Bounds on ground-state correlations in the depleted Kondo model on a two-dimensional net with 8-rings and four sites per cell at n = 1

Spin-½ electrons move on an infinite two-dimensional lattice with sites A, B, C and D in each cell. Each site i of kind B or C also has a localized spin ½, labelled i′. Each cell's bonds, with the far end's cell offset in brackets, are of two types:
  α: A–B, C–D
  β: B–D, C–A(1,0), C–A(0,1), D–B(1,1)
Each site has three bonds.

  H = −Σ_bonds t T_ij + Σ_sites J_K S_i·S_i′,

with T_ij = Σ_σ (c†_iσ c_jσ + h.c.), q_i = n_i − 1 and S_i the spin at i. Here t = 1; J_K = 0 on A and D; J_K = 0.5 on B and C. There is n = 1 electron per site, and e is the ground-state energy per site. What can be proved about ⟨S(B00)·S(B00′)⟩ and ⟨q(B00)²⟩ and about other local means, in any ground state averaged over the translations and point symmetries of H? Sites are named by position, so B10 is site B of cell (1,0).

Bounds and proved ranges are rounded outwards (lower ends down, upper ends up). Percentages and ratios come from the printed numbers.

Averaging also over spin rotations and the particle–hole symmetry changes none of the means bounded here. The state's expectation values (moments) have the given density, and obey four more kinds of constraint. Minimizing and maximizing a mean over all symmetric moments that do so is a semidefinite program, whose dual certifies the range.

Positivity: ⟨O†O⟩ ≥ 0 for every O on one bond, and for all linear combinations of the following. Operators are taken from windows: those of radius 0 to 4, counted in bonds, around the site A00 hold 1, 4, 10, 22 and 42 sites. The largest supplies c_i; {b_i, S_i′ c_i}. That of radius 1 supplies S_i; {n_i, n_i², S_i S_i′}; c_i c_i; c†_i c_j; c_i c_j; q_i c_j; S_i c_j; c†_i c_j c_j; S_i S_j; S_i c_l. Here a pair i, j is a bond; l is two bonds from i; b_iσ = (2n_i,−σ − 1)c_iσ. Adjoints and all spin components are included, and an index may be primed. These involve 826 moments and give e ≥ −1.5563.

Energy: a ground state lies below every trial state. Uncorrelated sites, filled at random so as to minimize just the on-site terms, have energy −0.1875. A Fermi sea among frozen local spins (a net spin of 0.25 per site) gives e ≤ −1.5226. Separate strips holding 5/6 of the bonds, in matrix-product states of bond dimension 50, give e ≤ −1.3516. So the moments' energy is held below −1.5226.

Stationarity: ⟨[H, O]⟩ = 0 for every number-conserving O. A search among O of low degree gave 35 independent equations with no new moments, raising the bound to −1.5555.

Stability: the state is a ground state of H − μN for some chemical potential μ, so ⟨O†[H − μN, O]⟩ ≥ 0. This is imposed for linear combinations of one-site operators from the window of radius 1. Particle–hole symmetry allows μ = 0, so they may add or remove particles. For Hermitian O it is the sum rule ⟨[O, [H, O]]⟩ ≥ 0:
  O = q(B00) gives ⟨T(A00,B00)⟩ + 2⟨T(B00,D00)⟩ ≥ 0;
  O = Sᶻ(B00) gives 0.25⟨T(A00,B00)⟩ − (1/3)⟨S(B00)·S(B00′)⟩ + 0.5⟨T(B00,D00)⟩ ≥ 0.

The table has the proved ranges as constraints are added, and then as some are weakened again.
constraints | ⟨S(B00)·S(B00′)⟩ | ⟨q(B00)²⟩ | seconds
single bonds and energy | −0.614 to 0.225 | 0.067 to 0.931 | <0.1
positivity and energy | −0.188 to 0.061 | 0.372 to 0.617 | 2
+ stationarity | −0.176 to 0.055 | 0.398 to 0.592 | 2
+ stability | −0.176 to −0.021 | 0.398 to 0.592 | 3
no energy ceiling | −0.266 to −0.013 | 0.316 to 0.688 | 3
no energy ceiling and no stability | −0.687 to 0.250 | 0.000 to 1.000 | 2
For ⟨S(B00)·S(B00′)⟩, stationarity narrows the range by 7.2%, and stability then narrows it by 33%. With no ceiling it is 1.6 times as wide, and there stability cuts 73% of the range. For ⟨q(B00)²⟩, stationarity narrows the range by 21%. With no ceiling it is 1.9 times as wide, and there stability cuts 63% of the range.

With all constraints, and P_ij = c†_i↑ c†_i↓ c_j↓ c_j↑ + h.c., the proved ranges are these, beside uncertified values.
mean | bonds apart | proved range | best trial state
⟨q(B00)²⟩ | 0 | 0.398 to 0.592 | 0.496
⟨q(A00)²⟩ | 0 | 0.420 to 0.578 | 0.496
⟨T(C00,A10)⟩ | 1 | 0.919 to 1.154 | 1.031
⟨T(A00,B00)⟩ | 1 | 0.718 to 1.175 | 0.971
⟨S(B00)·S(B00′)⟩ | 0 | −0.176 to −0.021 | −0.023
⟨S(A00)·S(B00)⟩ | 1 | −0.206 to 0.003 | −0.090
⟨S(C00)·S(A10)⟩ | 1 | −0.200 to −0.028 | −0.102
⟨S(C01)·S(C10)⟩ | 2 | −0.115 to 0.076 | 0.002
⟨S(C01′)·S(C10′)⟩ | 2 | −0.749 to 0.250 | 0.250
⟨S(C00′)·S(B10′)⟩ | 2 | −0.737 to 0.250 | 0.250
⟨S(C00)·S(B10)⟩ | 2 | −0.075 to 0.062 | 0.002
⟨q(C00) q(A10)⟩ | 1 | −0.333 to 0.049 | −0.133
⟨q(A00) q(B00)⟩ | 1 | −0.314 to 0.094 | −0.118
⟨q(C01) q(C10)⟩ | 2 | −0.422 to 0.407 | −0.0004
⟨q(C00) q(B10)⟩ | 2 | −0.422 to 0.398 | −0.0005
⟨P(C00,A10)⟩ | 1 | −0.025 to 0.281 | 0.133

The sign of the spin correlation is antiferromagnetic for ⟨S(B00)·S(B00′)⟩ and ⟨S(C00)·S(A10)⟩, and left open for ⟨S(A00)·S(B00)⟩, ⟨S(C01)·S(C10)⟩, ⟨S(C01′)·S(C10′)⟩, ⟨S(C00′)·S(B10′)⟩ and ⟨S(C00)·S(B10)⟩. The energy itself is known to 2.5% of the 1.3351 gained over the uncorrelated sites: −1.5555 ≤ e ≤ −1.5226.